Counting the levels of NeN¹⁶⁺ under −50/9 at R = 0.6

An electron in ℝ³ has H = −½Δ − 10/r_A − 7/r_B in atomic units, with A and B fixed 0.6 apart. How many states, not counting spin, lie below E = −50/9?

Intervals for energies are rounded outwards (lower ends down, upper ends up). The percentage comes from the printed numbers.

The united atom, of charge 17, has n < 51/10 there, or 1 + 4 + 9 + 16 + 25 = 55 states. The classical phase space holds 42.4. None of this is a proof.

With ξ = (r_A+r_B)/0.6, η = (r_B−r_A)/0.6 and axial angular momentum ±m, 2r_Ar_B(H + 50/9) splits into
X = −∂(ξ²−1)∂ + m²/(ξ²−1) + (ξ²−1) − 10.2ξ and Y = −∂(1−η²)∂ + m²/(1−η²) + (1−η²) − 1.8η.
Its positive prefactor keeps the number of negative directions, so each pair of eigenvalues with αᵢ + βⱼ < 0 is one level under −50/9, whose united-atom name has l = j+m and n = i+l+1. On Laguerre and Legendre series X and Y are diagonal plus squares. Dropping all squares gives αᵢ ≥ 2(2i+m+1) − m²/4 − 31.11 and βⱼ ≥ l(l+1) − 1.8. Keeping the squares among the first N and L coefficients raises these floors, and setting the other coefficients to zero gives ceilings. That brackets the number of levels at each m:
N | L | m=0 | m=1 | m=2 | m=3 | m=4 | m≥5 | states | time
0 | 0 | 0–32 | 0–21 | 0–12 | 0–6 | 0–2 | 0 | 0–114 | 1 ms
2 | 3 | 6–28 | 5–20 | 3–10 | 2–4 | 0–1 | 0 | 26–98 | 10 ms
3 | 5 | 10–26 | 8–16 | 5–8 | 2–3 | 1 | 0 | 42–82 | 20 ms
4 | 7 | 13–23 | 9–14 | 5–6 | 2 | 1 | 0 | 47–69 | 20 ms
5 | 9 | 14–20 | 9–12 | 5 | 2 | 1 | 0 | 48–60 | 20 ms
6 | 12 | 14–17 | 9–10 | 5 | 2 | 1 | 0 | 48–53 | 30 ms
8 | 16 | 14 | 9 | 5 | 2 | 1 | 0 | 48 | 40 ms

Here are the eigenvalues, each certified to a unit in its last place, and the last β with which each α has a negative sum. All of them grow with m, so the first empty m ends the list.
m = 0: α = −22.1, −14.4, −9.0, −3.1, 5.0, …; β = 0.1, 2.7, 6.6, 12.5, 20.5, 30.5, …. −22.1 pairs up to 20.5 (1sσ to 5gσ); −14.4 pairs up to 12.5 (2sσ to 5fσ); −9.0 pairs up to 6.6 (3sσ to 5dσ); −3.1 pairs up to 2.7 (4sσ, 5pσ).
m = 1: α = −22.0, −14.0, −7.2, 0.2, …; β = 2.6, 6.6, 12.6, 20.5, 30.5, …. −22.0 pairs up to 20.5 (2pπ to 5gπ); −14.0 pairs up to 12.6 (3pπ to 5fπ); −7.2 pairs up to 6.6 (4pπ, 5dπ).
m = 2: α = −21.8, −13.3, −5.4, …; β = 6.8, 12.7, 20.6, 30.6, …. −21.8 pairs up to 20.6 (3dδ to 5gδ); −13.3 pairs up to 12.7 (4dδ, 5fδ).
m = 3: α = −21.4, −12.3, …; β = 12.8, 20.7, 30.7, …. −21.4 pairs up to 20.7 (4fφ, 5gφ).
m = 4: α = −20.96, −11.30, …; β = 20.88, 30.76, …. −20.96 pairs up to 20.88 (5gγ).
m = 5: α = −20.4, …; β = 30.9, …. No sum is negative.
That makes exactly 14 + 2×(9 + 5 + 2 + 1) = 48 states.

Compared with the united atom, 5sσ, 5pπ, 5dδ and 5fφ have risen above −50/9. The last level in is 5gγ, in [−5.574, −5.573], and the first out is 5fφ, in [−5.435, −5.434]. Phase space was 12% too low.

At R = 1.2, X's last terms become 4(ξ²−1) − 20.4ξ, and Y's 4(1−η²) − 3.6η.
m = 0: α = −25.6, −19.0, −11.3, −0.8, 12.1, …; β = 0.3, 5.0, 8.2, 14.1, 22.1, 32.1, …. −25.6 pairs up to 22.1 (1sσ to 5gσ); −19.0 pairs up to 14.1 (2sσ to 5fσ); −11.3 pairs up to 8.2 (3sσ to 5dσ); −0.8 pairs up to 0.3 (4sσ).
m = 1: α = −25.1, −16.6, −7.0, 4.9, …; β = 4.3, 8.6, 14.3, 22.2, 32.1, …. −25.1 pairs up to 22.2 (2pπ to 5gπ); −16.6 pairs up to 14.3 (3pπ to 5fπ); −7.0 pairs up to 4.3 (4pπ).
m = 2: α = −24.1, −14.1, −2.8, …; β = 9.0, 14.7, 22.4, 32.3, …. −24.1 pairs up to 22.4 (3dδ to 5gδ); −14.1 pairs up to 9.0 (4dδ).
m = 3: α = −22.69, −11.36, …; β = 15.33, 22.88, …. −22.69 pairs up to 15.33 (4fφ).
m = 4: α = −21.1, …; β = 23.5, …. No sum is negative.
That makes exactly 13 + 2×(8 + 4 + 1) = 39 states. From R = 0.6, the list loses 5gγ, 5gφ, 5fδ, 5dπ and 5pσ.

At R = 2.4, X's last terms become 16(ξ²−1) − 40.8ξ, and Y's 16(1−η²) − 7.2η.
m = 0: α = −38.59, −28.05, −12.83, 5.77, …; β = 0.70, 12.74, 14.23, 21.30, 28.57, 38.40, 50.29, …. −38.59 pairs up to 38.40 (1sσ to 6hσ); −28.05 pairs up to 21.30 (2sσ to 5fσ); −12.83 pairs up to 12.74 (3sσ, 4pσ).
m = 1: α = −35.0, −21.5, −4.4, …; β = 8.6, 17.4, 21.1, 28.9, 38.6, …. −35.0 pairs up to 28.9 (2pπ to 5gπ); −21.5 pairs up to 21.1 (3pπ to 5fπ).
m = 2: α = −30.9, −15.0, …; β = 16.5, 23.4, 29.8, 39.3, …. −30.9 pairs up to 29.8 (3dδ to 5gδ).
m = 3: α = −26.3, −8.5, …; β = 24.6, 31.6, …. −26.3 pairs up to 24.6 (4fφ).
m = 4: α = −21.4, …; β = 33.6, …. No sum is negative.
That makes exactly 12 + 2×(7 + 3 + 1) = 34 states. From R = 0.6, the list gains 6hσ but loses 4dδ, 4pπ, 4sσ, 5gγ, 5gφ, 5fδ, 5dπ, 5dσ and 5pσ.